Positive kernels for the spin-½ chain with Heisenberg couplings 1/r² and short-range Heisenberg bonds

Each site n ∈ ℤ has a spin Sₙ of length ½ (ħ = 1), and

H = Σₙ Σᵣ J(r) Sₙ·Sₙ₊ᵣ + Σₙ [−1.5 Sₙ·Sₙ₊₁],

with J(r) = 1/r² for every r ≥ 1. Bound the ground-state energy per site, e, with no cut-off on the range.

Bounds are rounded outwards (lower ones down, upper ones up), and each term of a lower bound, such as the self-energy, is rounded down. Gaps and percentages come from the printed numbers.

For a block of ℓ adjacent spins with total spin T, let Q(ℓ) = T² ≥ 0. Summed over positions, it holds each pair at distance r < ℓ with weight 2(ℓ − r), and each Sₙ² with weight ℓ. Since J = 1, 1/4, 1/9, 1/16, 1/25, 1/36, … is convex, the numbers a(ℓ) = [J(ℓ − 1) − 2J(ℓ) + J(ℓ + 1)]/2 are positive: a(4) = 47/3600, a(5) = 37/7200, a(6) ≈ 0.00243, a(7) ≈ 0.00129, …. Per site, the sum of a(ℓ)Q(ℓ) over ℓ ≥ 4 is ½G(0) Sₙ² + Σᵣ G(r) Sₙ·Sₙ₊ᵣ, where G equals J for r ≥ 3 and continues inwards along a straight line, G(2) = 23/144, G(1) = 5/24 and G(0) = 37/144. G is called a positive kernel because this operator is nonnegative. Odd blocks have half-integer spin and Q ≥ 3/4, so it is even at least (3/4)[a(5) + a(7) + …] ≥ 0.0055.

Taking that operator out of H leaves J − G = 19/24 at r = 1 and 13/144 at r = 2, the short-range terms, and the self-energy −(37/288) Sₙ² = −37/384. Apart from that constant, this is the sum of the translates of

K = −(17/48) (S₁·S₂ + S₂·S₃) + (13/144) S₁·S₃,

and so at least K's lowest level per site. The sectors of K begin at −13/192 ≈ −0.068 for total spin ½ (2 multiplets) and −89/576 ≈ −0.15451 for 3/2 (1). So e ≥ −0.1546 − 0.0964 + 0.0055 = −0.2455.

A matrix-product state of bond dimension 24, with blocks of over 49 spins bounded piecewise by Cauchy–Schwarz, gives e ≤ −0.1516. It has ⟨Q(4)⟩ = 2.57, ⟨Q(5)⟩ = 2.22, ⟨Q(6)⟩ = 1.91, ⟨Q(7)⟩ = 1.91 and ⟨Q(12)⟩ = 2.28. Its Σ a(ℓ)[⟨Q(ℓ)⟩ − min Q(ℓ)] over 4 ≤ ℓ ≤ 49 is 0.052, which is 55% of the gap from −0.1516 down to −0.2455.

Using only blocks with ℓ ≥ 6 gives G(0), …, G(4) ≈ 0.1011, 0.0889, 0.0767, 0.0644, 0.0522, so J − G ≈ 0.9111, 0.1733, 0.0467, 0.0103. Sharing each remaining term unevenly among its copies on five spins gives

K = −0.12 S₁·S₂ − 0.17445 S₂·S₃ − 0.17445 S₃·S₄ − 0.12 S₄·S₅ + 0.07 S₁·S₃ + 0.0333 S₂·S₄ + 0.07 S₃·S₅ + 0.02335 S₁·S₄ + 0.02335 S₂·S₅ + 0.0103 S₁·S₅.

The sectors of K begin at −0.14545 for total spin ½, −0.124 for 3/2 and −0.08965 for 5/2. So e ≥ −0.1455 − 0.0380 (self-energy) + 0.0016 (odd blocks) − 0.0001 (rounding of the couplings) = −0.182.

Below, couplings that fit in a cluster are bounded by minimizing over density matrices with equal left and right marginals. The longer ones are each set to their least value, −0.75 J(r), or absorbed in a kernel that equals J at those distances. It is the straight line, or an optimized one that may hold any squares of weighted sums of 25 adjacent spins and reweight the odd blocks. A gap is the distance to −0.1516 as a fraction of |e| ≈ 0.1516.

spins | ΣJ beyond the cluster | bond by bond | gap | straight line | gap | optimized | gap | its time
3 | 0.39 | −0.484 | 219% | −0.2454 | 62% | −0.184 | 21% | 0.09 s
4 | 0.28 | −0.401 | 165% | −0.185 | 22% | −0.180 | 19% | 0.1 s
5 | 0.22 | −0.366 | 141% | −0.182 | 20% | −0.179 | 18% | 0.1 s
6 | 0.18 | −0.330 | 118% | −0.182 | 20% | −0.179 | 18% | 0.2 s
7 | 0.15 | −0.288 | 90% | −0.168 | 11% | −0.166 | 9.5% | 0.4 s
8 | 0.13 | −0.269 | 77% | −0.162 | 6.9% | −0.1604 | 5.8% | 0.3 s
9 | 0.12 | −0.244 | 61% | −0.1595 | 5.2% | −0.1584 | 4.5% | 0.7 s
10 | 0.11 | −0.240 | 58% | −0.1585 | 4.6% | −0.1579 | 4.2% | 7 s

Altogether −0.1579 ≤ e ≤ −0.1516. The lower bound comes from the table's optimized entry for ten spins, by a separate certificate that is not printed. On ten spins the optimized kernel leaves a gap of 0.0063, 14 times smaller than the 0.0884 from bounding far bonds one by one. The kernels there, and the uncertified means of Sₙ·Sₙ₊ᵣ, are:

r | J | straight-line G | optimized G | mean with the optimized G | in the trial state
0 | – | 0.027 | 0.025 | – | –
1 | 1.0 | 0.026 | 0.024 | 0.133 | 0.141
2 | 0.25 | 0.024 | 0.023 | −0.184 | −0.150
3 | 0.11 | 0.022 | 0.022 | −0.393 | −0.338
4 | 0.063 | 0.020 | 0.020 | −0.176 | −0.203
5 | 0.040 | 0.019 | 0.018 | 0.107 | 0.021
6 | 0.028 | 0.017 | 0.017 | 0.241 | 0.152
7 | 0.020 | 0.015 | 0.015 | 0.141 | 0.130
8 | 0.016 | 0.013 | 0.013 | −0.129 | 0.012
9 | 0.012 | 0.012 | 0.012 | −0.395 | −0.093